Model of an ion on its first red and second blue sidebands with a Stark term: bounds on ⟨σz⟩

A doublet (σz = ±1, σ₊ = σ₋† = |↑⟩⟨↓|) couples to an untruncated oscillator a. In units of a's quantum,
H = a†a + 0.25σz + 0.5σz a†a + 1.5(aσ₊ + a†σ₋) + 0.25(a†²σ₊ + a²σ₋).
Enclose ⟨σz⟩ in the lowest of the states that H connects to |0,↓⟩ (no quanta).

Bounds are rounded outwards (lower ones down, upper ones up), and pivots are rounded down. Widths come from the printed numbers.

aσ₊ annihilates |0,↓⟩, and a†²σ₊ and a†σ₋ alternately generate |0,↓⟩, |2,↑⟩, |3,↓⟩, |5,↑⟩, |6,↓⟩, …. In this chain d(n) = ⟨n|H|n⟩ and β(n) = ⟨n−1|H|n⟩², counting sites from 0.
|3j,↓⟩: d(2j) = 3j − 0.25 − 0.5(3j) = 1.5j − 0.25, β(2j) = 2.25(3j).
|3j+2,↑⟩: d(2j+1) = (3j+2) + 0.25 + 0.5(3j+2) = 4.5j + 3.25, β(2j+1) = 0.0625(3j+2)(3j+1).
Thus d = −0.25, 3.25, 1.25, 7.75, 2.75, 12.25, 4.25, 16.75, … and β = 0, 0.125, 6.75, 1.25, 13.5, 3.5, 20.25, 6.875, ….

The lowest state is a trial state for H + εσz, whose lowest level therefore obeys E(ε) ≤ E(0) + ε⟨σz⟩. So E(0) is needed from above, and E(±ε) from below. The state ψ = (86, −136, 200, −52, 61, −13, 13, −3, 2) has Σψ² = 72668 and Σdψ² = −1849 + 60112 + 50000 + 20956 + 10232.75 + 2070.25 + 718.25 + 150.75 + 23 = 142414, and the links subtract 2(11696√0.125 + 27200√6.75 + 10400√1.25 + 3172√13.5 + 793√3.5 + 169√20.25 + 39√6.875 + 6√27) ≥ 200925.1, so ⟨H⟩ ≤ (142414 − 200925.1)/72668 ≤ −0.8051. Its own value of σz, (−7396 + 18496 − 40000 + 2704 − 3721 + 169 − 169 + 9 − 4)/72668 ≈ −0.412, is no bound.

For ε = 0.05, d(2j) = 1.5j − 0.3 and d(2j+1) = 4.5j + 3.3. For any weight q > 0, a link can lower the energy by at most qψ(n)² + (β/q)ψ(n−1)², by a completed square. So H ≥ diag R, with R(n) = d(n) − q(n) − β(n+1)/q(n+1) and q(0) = 0. The weights q(2j) = 0.3(3j) and q(2j+1) = 0.625(3j+2) give
R(2j) = 1.5j − 0.3 − 0.3(3j) − 0.1(3j+1) = 0.3j − 0.4,
R(2j+1) = 4.5j + 3.3 − 0.625(3j+2) − 7.5 = 2.625j − 5.45.
Beyond site 8, R(n) ≥ R(10) = 1.1 ≥ x = −0.8265, so there the pivots of H − x, eliminated inwards by p(n) = d(n) − x − β(n+1)/p(n+1), are at least q(n). From q(9) = 8.75, rounding down:
p(8): 6.5265 − 11.375/8.75 → 5.2265
p(7): 17.6265 − 27/5.2265 → 12.4605
p(6): 5.0265 − 6.875/12.4605 → 4.4747
p(5): 13.1265 − 20.25/4.4747 → 8.601
p(4): 3.5265 − 3.5/8.601 → 3.1195
p(3): 8.6265 − 13.5/3.1195 → 4.2988
p(2): 2.0265 − 1.25/4.2988 → 1.7357
p(1): 4.1265 − 6.75/1.7357 → 0.2375
p(0): 0.5265 − 0.125/0.2375 → 0.0001
All are positive, so E(0.05) ≥ −0.8265.

For ε = −0.05, d(2j) = 1.5j − 0.2 and d(2j+1) = 4.5j + 3.2. The same q gives R(2j) = 0.3j − 0.3 and R(2j+1) = 2.625j − 5.55. Beyond site 8, R(n) ≥ R(10) = 1.2 ≥ x = −0.7852, and from q(9) = 8.75:
p(8): 6.5852 − 11.375/8.75 → 5.2852
p(7): 17.4852 − 27/5.2852 → 12.3765
p(6): 5.0852 − 6.875/12.3765 → 4.5297
p(5): 12.9852 − 20.25/4.5297 → 8.5147
p(4): 3.5852 − 3.5/8.5147 → 3.1741
p(3): 8.4852 − 13.5/3.1741 → 4.232
p(2): 2.0852 − 1.25/4.232 → 1.7898
p(1): 3.9852 − 6.75/1.7898 → 0.2138
p(0): 0.5852 − 0.125/0.2138 → 0.0005
So E(−0.05) ≥ −0.7852.

Hence ⟨σz⟩ ≥ (−0.8265 + 0.8051)/0.05 = −0.428 and ⟨σz⟩ ≤ (−0.8051 + 0.7852)/0.05 = −0.398. With more digits in the energies:
last site kept | ε | lower | upper | width/range of σz
4 | ±0.1 | −0.79 | −0.05 | 0.37
4 | ±0.01 | −3.94 | 3.11 | 3.5
4 | ±0.001 | −35.6 | 34.8 | 35
8 | ±0.1 | −0.431 | −0.395 | 0.018
8 | ±0.01 | −0.426 | −0.401 | 0.013
8 | ±0.001 | −0.52 | −0.31 | 0.11
15 | ±0.1 | −0.430 | −0.396 | 0.017
15 | ±0.01 | −0.4149 | −0.4115 | 0.0017
15 | ±0.001 | −0.41337 | −0.41303 | 1.7e-4

The curvature −E″(0) ≈ 0.33 adds about 0.33|ε| to the width at small ε, while errors in the energies are divided by |ε|. From the row with last site 15 and ε = ±0.001, −0.41337 ≤ ⟨σz⟩ ≤ −0.41303.